Bazley's bounds for two electrons on a 3-sphere

Two electrons on the surface of a 3-sphere in ℝ⁴ have H = −½(∇₁² + ∇₂²) + V, with V = 8/r along the chord r, for unit radius. For a radius of 8 bohr the energy is E/64 hartree. E is the lowest level of symmetry ³Pᵉ, whose states are functions of r times x₁y₂ − x₂y₁.

Bounds are rounded outwards (lower ones down, upper ones up). Gaps come from the printed numbers.

Write the state as f(r) times the free state with orbital momenta 1 and 1. On f, H = 3 + K + V, and means ⟨…⟩ have the weight r⁴(4 − r²)^(3/2) on [0, 2]. Here Krᵏ = ¼k(k + 8) rᵏ − k(k + 3) rᵏ⁻², so Kr² = −10 + 5r² and Kr⁴ = −28r² + 12r⁴. ⟨Krᵏ⟩ = 0 and ⟨r⟩ = μ = (4096/945)/π ≈ 1.379680 give ⟨r⁻¹⟩ = (9/16)μ, ⟨r²⟩ = 2, ⟨r³⟩ = (24/11)μ, ⟨r⁴⟩ = 14/3, ⟨r⁵⟩ = (768/143)μ, ⟨r⁶⟩ = 12, ⟨r⁷⟩ = (2048/143)μ, ⟨r⁸⟩ = 33 and ⟨r⁹⟩ = (98304/2431)μ.

K has eigenfunctions f₀ = 1, f₁ = 1 − (1/2)r² and f₂ = 1 − (6/5)r² + (3/10)r⁴, at 0, 5 and 12, and ⟨f₁²⟩ = ⟨1 − r² + (1/4)r⁴⟩ = 1 − 2 + 7/6 = 1/6 and ⟨f₂²⟩ = ⟨1 − (12/5)r² + (51/25)r⁴ − (18/25)r⁶ + (9/100)r⁸⟩ = 1 − 24/5 + 238/25 − 216/25 + 297/100 = 1/20. If P projects on the first n, Schwarz's inequality gives Bazley's V ≥ P(PV⁻¹P)⁻¹P. K plus this smaller operator is an n × n matrix with all other levels untouched, so its levels are lower bounds. V⁻¹ = r/8 needs
⟨f₀|r|f₀⟩ = ⟨r⟩ = μ
⟨f₀|r|f₁⟩ = ⟨r − (1/2)r³⟩ = μ − (12/11)μ = −(1/11)μ
⟨f₁|r|f₁⟩ = ⟨r − r³ + (1/4)r⁵⟩ = μ − (24/11)μ + (192/143)μ = (23/143)μ
⟨f₀|r|f₂⟩ = ⟨r − (6/5)r³ + (3/10)r⁵⟩ = μ − (144/55)μ + (1152/715)μ = −(1/143)μ
⟨f₁|r|f₂⟩ = ⟨r − (17/10)r³ + (9/10)r⁵ − (3/20)r⁷⟩ = μ − (204/55)μ + (3456/715)μ − (1536/715)μ = −(17/715)μ
⟨f₂|r|f₂⟩ = ⟨r − (12/5)r³ + (51/25)r⁵ − (18/25)r⁷ + (9/100)r⁹⟩ = μ − (288/55)μ + (39168/3575)μ − (36864/3575)μ + (221184/60775)μ = (2887/60775)μ.
Normalized, V⁻¹ ≈ [[0.1725, −0.03840, −0.005393], [−0.03840, 0.1664, −0.04492], [−0.005393, −0.04492, 0.1638]], which is inverted before rounding.
n = 1 gives the level 8/(μ) ≈ 5.798, but f₁ stays at 5, so only E − 3 ≥ 5.
For n = 2, inverting and adding K gives [[6.1125, 1.4105], [1.4105, 11.3340]], with lowest eigenvalue 8.72325 − √(2.61075² + 1.4105²) ≈ 5.756 < 12, so E − 3 ≥ 5.755.
For n = 3, inverting and adding K gives [[6.1743, 1.5978, 0.6413], [1.5978, 11.9021, 1.9448], [0.6413, 1.9448, 18.6575]], with lowest eigenvalue 5.757 < 21, so E − 3 ≥ 5.757.

From above, ⟨1/r − (1/2)r⟩ = (9/16)μ − (1/2)μ = (1/16)μ and ⟨1/r − r + (1/4)r³⟩ = (9/16)μ − μ + (6/11)μ = (19/176)μ give the Ritz matrix [[6.209, 1.690], [1.690, 12.149]], with lowest eigenvalue 9.179 − √(2.97² + 1.690²) ≈ 5.762. Here are the bounds on E − 3, with gaps relative to V's shift of this level, about 5.76.
n | lower | upper | gap
1 | 5.000 | 6.209 | 21%
2 | 5.7558 | 5.7616 | 0.10%
4 | 5.75792 | 5.75865 | 0.013%
8 | 5.758360 | 5.758428 | 0.0012%
16 | 5.7584107 | 5.7584159 | 9.0×10⁻⁵%
32 | 5.75841505 | 5.75841541 | 6.3×10⁻⁶%
Even functions miss the cusp f′(0)/f(0) = 2. Inner projections and Rayleigh–Ritz on 4 powers of r, odd ones included (10 ms), give 5.758415369 ≤ E − 3 ≤ 5.758415393. Altogether 8.758415369 ≤ E ≤ 8.758415393.